Electrons at fillings 1/4, 4/11 and 2/3 of the n = 2 Landau level, above a metal gate

Spin-polarized electrons on the infinite plane are confined to the n = 2 Landau level, with ν particles per flux quantum. Lengths are in magnetic lengths ℓ, and energies in e²/ℓ. A metal plane at distance 5 gives each charge an opposite image. The pair potential is v(r) = 1/r − 1/√(r² + 100), with transform v̂(k) = 2π(1 − exp(−10k))/k. The level's form factor is F = 1 − x + (1/8)x², with x = k². We bound ε, the least interaction energy per particle less the uniform mean field, in this projected model.

Bounds are rounded outwards: lower ones and their terms down, and upper ones (the trial states' energies) up. Gaps and percentages come from the printed numbers.

The guiding centres Rⱼ have a structure factor s = ⟨|Σⱼ exp(ik·Rⱼ)|²⟩/N ≥ 0, averaged over angles and without the mean density's peak. Write x = k² and [f] = ∫s f exp(−x/2) dx. A particle has on average aₘ = 2ν − 2(−1)ᵐ + [Lₘ] ≥ 0 partners of relative angular momentum m, with Laguerre's Lₘ(x). The statistics make aₘ = 0 for even m. Pairs of holes can't be negative in number either, so aₘ ≥ 8 − 4/ν for odd m. With U = (1 − x + (1/8)x²)² v̂/(4π), ε = ε₀ + [U]/2, where ε₀ = −½∫U exp(−x/2) dx = −0.35371, rounded down. Since s ≥ 0, any W ≤ U has [W] ≤ [U]. A certificate is a W whose moment the constraints bound from below. Interval arithmetic proves each inequality for all x > 0.

Those are the pair constraints. For three-fermion operators O, ⟨O†O + OO†⟩ ≥ 0 gives matrix conditions on the same unknowns. T2 is for a pair with odd m and a hole with angular momentum j about it, up to some m + j. Its diagonal is aₘ/4 + [ψ] ≥ 1, where ψ = 2(i!/(i + l)!) xˡ Lᵢ⁽ˡ⁾(x)² exp(−x/2), i = min(m, j) and l = |m − j|. T1 is for three particles, up to some total angular momentum, and starts with 3a₁ + a₃ ≥ 16 − 16/(3ν).

ν = 1/4. Use T2 for m = 3 and j = 2, with ψ = (2/3)x(3 − 3x + (1/2)x²)² exp(−x/2). The optimum with pair constraints alone violates it, with a₃/4 + [ψ] = 0.857.
W = 0.0852L₀ + 0.0398L₂ + 0.02485L₃ + 0.0679L₄ + 0.0112L₅ + 0.0238ψ = 0.22895 − 0.48175x + 0.63375x²/2 − 0.40845x³/6 + 0.1239x⁴/24 − 0.0112x⁵/120 + 0.0238ψ ≤ U

x | 0.5 | 1.2 | 2 | 4 | 6.8 | 10 | 15
U | 0.1994 | 0.0002 | 0.0884 | 0.2500 | 0.0001 | 1.937 | 25.76
W | 0.0754 | 0.0001 | 0.0796 | 0.2498 | −0.0007 | 1.881 | 25.68

So [W] = 0.3375 − 0.4579ν + 0.0189a₃ + 0.0112a₅ + 0.0238(a₃/4 + [ψ] − 1), and ε ≥ −0.35371 + 0.11151 = −0.24220.

ν = 4/11. Use T2 for m = 1 and j = 1, with ψ = 2(1 − x)² exp(−x/2). The optimum with pair constraints alone violates it, with a₁/4 + [ψ] = 0.843.
W = 0.0535L₀ + 0.01455L₁ + 0.0321L₂ + 0.0544L₄ + 0.0076L₅ + 0.0582ψ = 0.16215 − 0.33435x + 0.4345x²/2 − 0.2936x³/6 + 0.0924x⁴/24 − 0.0076x⁵/120 + 0.0582ψ ≤ U

x | 0.5 | 1.3 | 2 | 4 | 5.8 | 10 | 14.4
U | 0.1994 | 0.0035 | 0.0884 | 0.2500 | 0.0735 | 1.937 | 20.65
W | 0.0661 | 0.0034 | 0.0734 | 0.2315 | 0.0725 | 1.841 | 20.63

So [W] = 0.2939 − 0.3243ν + 0.0076a₅ + 0.0582(a₁/4 + [ψ] − 1), and ε ≥ −0.35371 + 0.08798 = −0.26573.

ν = 2/3. Use T2 for m = 1 and j = 1, with ψ = 2(1 − x)² exp(−x/2). The optimum with pair constraints alone violates it, with a₁/4 + [ψ] = 0.954.
W = 0.0536L₀ + 0.014625L₁ + 0.0322L₂ + 0.0545L₄ + 0.0077L₅ + 0.0585ψ = 0.162625 − 0.335525x + 0.4362x²/2 − 0.295x³/6 + 0.093x⁴/24 − 0.0077x⁵/120 + 0.0585ψ ≤ U

x | 0.5 | 1.3 | 2 | 4 | 5.7 | 10 | 14.2
U | 0.1994 | 0.0035 | 0.0884 | 0.2500 | 0.0854 | 1.937 | 19.12
W | 0.0663 | 0.0033 | 0.0736 | 0.2323 | 0.0847 | 1.848 | 19.12

So [W] ≥ 0.09301 + 0.0077(a₅ − 2) + 0.0585(a₁/4 + [ψ] − 1), and ε ≥ −0.35371 + 0.04650 = −0.30721.

Upper bounds come from Hartree–Fock states. Uniform occupation gives νε₀, and each density wave adds its direct energy less its exchange.

State | ν = 1/4 | ν = 4/11 | ν = 2/3
uniform occupation | −0.0884 | −0.1286 | −0.2358
stripes | −0.2006 (period 6.1) | −0.2318 (period 6.2) | −0.2889 (period 6.1)
triangular Wigner crystal | −0.2032 | −0.2130 | −0.2811 (of holes)
triangular crystal of 2-particle bubbles | −0.2165 | −0.2365 | −0.2935 (of holes)
triangular crystal of 3-particle bubbles | −0.1854 | −0.2360 | −0.2904 (of holes)
triangular crystal of 4-particle bubbles | −0.1397 | −0.2178 | −0.2781 (of holes)

Optimized lower bounds follow, first from the pair constraints up to a given m, and last with one group of them left out.

Constraints | ν = 1/4 | ν = 4/11 | ν = 2/3 | Time
s ≥ 0 alone | −0.3538 | −0.3538 | −0.3538 | –
m ≤ 1 | −0.3538 | −0.3538 | −0.3538 | 0.1 s
m ≤ 3 | −0.3538 | −0.3538 | −0.3538 | 0.1 s
m ≤ 5 | −0.2467 | −0.2705 | −0.3091 | 0.07 s
m ≤ 7 | −0.2405 | −0.2690 | −0.3078 | 0.09 s
m ≤ 11 | −0.2405 | −0.2683 | −0.3075 | 0.09 s
m ≤ 15 | −0.2404 | −0.2682 | −0.3074 | 0.1 s
m ≤ 19 | −0.2403 | −0.2682 | −0.3074 | 0.2 s
pairs and T1 to 15 | −0.2403 | −0.2673 | −0.3074 | 0.3 s
pairs and T2 to 4 | −0.2403 | −0.2636 | −0.3061 | 0.2 s
pairs and T2 to 10 | −0.2383 | −0.2609 | −0.3048 | 0.7 s
pairs and T1 to 15 and T2 to 16 | −0.2375 | −0.2579 | −0.3036 | 1.1 s
m ≤ 19 without the statistics' zeros | −0.2404 | −0.2688 | −0.3077 | –
m ≤ 19 without aₘ ≥ 0 | −0.2608 | −0.2749 | −0.3074 | –
m ≤ 19 without hole pairs | – | – | −0.3124 | –

With gaps relative to the best trial state's gain over uniform occupation:
At ν = 1/4, −0.2375 ≤ ε ≤ −0.2165 (16%); T1 and T2 close 12% of the gap that pairs leave.
At ν = 4/11, −0.2579 ≤ ε ≤ −0.2365 (20%); T1 and T2 close 32% of the gap that pairs leave.
At ν = 2/3, −0.3036 ≤ ε ≤ −0.2935 (18%); T1 and T2 close 27% of the gap that pairs leave.

The first amplitudes at the relaxations' optima are uncertified, and 0 means under 0.0005.

m | 1 | 3 | 5 | 7
pseudopotential Vₘ | 0.267 | 0.225 | 0.171 | 0.119
ν = 1/4: aₘ with pair constraints | 0.57 | 0 | 0 | 0
with T1 and T2 | 0.61 | 0 | 0 | 1.17
in the best trial state | 1.00 | 0.05 | 0.28 | 0.75
ν = 4/11: aₘ with pair constraints | 1.46 | 0 | 0 | 2.68
with T1 and T2 | 1.33 | 0.38 | 0.33 | 2.60
in the best trial state | 1.07 | 0.58 | 1.37 | 1.85
ν = 2/3: aₘ with pair constraints | 2.62 | 2.00 | 2.00 | 2.83
with T1 and T2 | 2.60 | 2.10 | 2.08 | 3.26
in the best trial state | 2.52 | 2.19 | 2.54 | 2.81